Ground-state energy of a 3:1 mixture of parallel dipoles with Z = 1 and 2 in 2 dimensions

Classical parallel dipoles of the species P and Q, with moments Z = 1 and 2, fill a plane in the proportions 3:1. The pair energy is Z_i Z_j/r³. The dipoles are normal to the plane, and there is one per unit area on average. Bound E₀, the infimum of the energy per formula unit P₃Q over all periodic arrangements, with any cell.

Bounds are rounded outwards (lower ones down, upper ones up). Gaps and other differences come from the printed bounds.

Write 1/r³ = (2/√π) ∫ √τ exp(−τr²) dτ. Each Gaussian is nonnegative and so is its transform, so it contributes at least the larger of 0 and ½[(25/4)π/τ − 7], from the mean density and ΣZ² = 7. They cross at τ = (25/28)π. Integrating gives Onsager's smearing bound, E₀ ≥ (4π/3) × 7 × (25/28)^(3/2) ≥ 24.73.

A crystal with the energy ε per particle at density 1 has ερ^(3/2) at density ρ. Coexisting crystals at equal pressure then have the mean energy ⟨ε^(2/5)⟩^(5/2), so the table gives ε^(2/5). It has the pure crystals and the best compounds tried (overall or for this composition), whose free parameters are tuned within a range.
formula | structure type | if unmixed | change | value, at most
P | triangular | – | – | 1.816362
Q | triangular | – | – | 3.162470
PQ | alternating rows (b/a = 1.49) | 2.489416 | 0.00078 | 2.490192
PQ₂ | double rows (b/a = 4.65) | 2.713767 | 0.00025 | 2.714020
PQ₂ | centred honeycomb | 2.713767 | 0.00092 | 2.714685
P₂Q | centred honeycomb | 2.265065 | −0.0030 | 2.262053
P₃Q | centred kagome | 2.152889 | 0.00099 | 2.153877
The lowest combination with the right composition is P + P₂Q, with E ≤ 27.1316. Here P₂Q is p6mm with a = 1.909, Q at (0, 0), P at (1/3, 2/3).

More generally, replace each pair energy by a smooth h_ij(r) that is no larger. If the matrix of Fourier transforms ĥ_ij(k) is positive semidefinite, the sum of h over all pairs and self-pairs is a sum of squares over k, so keeping k = 0 alone gives E₀ ≥ [Σ n_i n_j ĥ_ij(0)/4 − Σ n_i h_ii(0)]/2, where n = 3, 1. A semidefinite program takes h_ij as a Gaussian-smoothed pair energy plus a polynomial in r² times a Gaussian, and interval arithmetic verifies it. Its dual is the relaxed optimum, a set of neighbour shells (uncertified, and counted only above 0.02 neighbours) that no crystal need have. The table has the nearest shell of each kind of pair. Gaps are relative to the size of the upper bound.
method | P around P | Q around P | Q around Q | lower bound | gap | seconds (per Gaussian width)
Gaussians | – | – | – | 24.73 | 8.9% | –
degree 3 | 4.15 at 1.00 | 2.24 at 1.17 | – | 26.939 | 0.71% | 0.1
degree 7 | 3.38 at 1.00 | 2.34 at 1.14 | 2.55 at 2.16 | 27.028 | 0.38% | 0.2
degree 15 | 3.42 at 1.00 | 2.29 at 1.14 | 3.49 at 2.06 | 27.0360 | 0.35% | 0.5
degree 25 | 3.42 at 1.00 | 2.29 at 1.13 | 2.8 at 2.04 | 27.0363 | 0.35% | 1.3
So 27.0363 ≤ E₀ ≤ 27.1316. For comparison, P has 6 P around P at 0.99; P₂Q has 3 P around P at 1.10, 3 Q around P at 1.10 and 6 Q around Q at 1.91.

Do the species mix? For one species with Z = 1 at density 1, the same method proves an energy ε of at least 4.4463725 per particle. By scaling, a fully separated state, whatever its crystals, has E ≥ 4[Σ n (Z²ε)^(2/5)/4]^(5/2) ≥ 27.2028, and the pure crystals above give E ≤ 27.2029. The combination above is lower, so mixing saves between 0.0712 and 0.1666 per formula unit.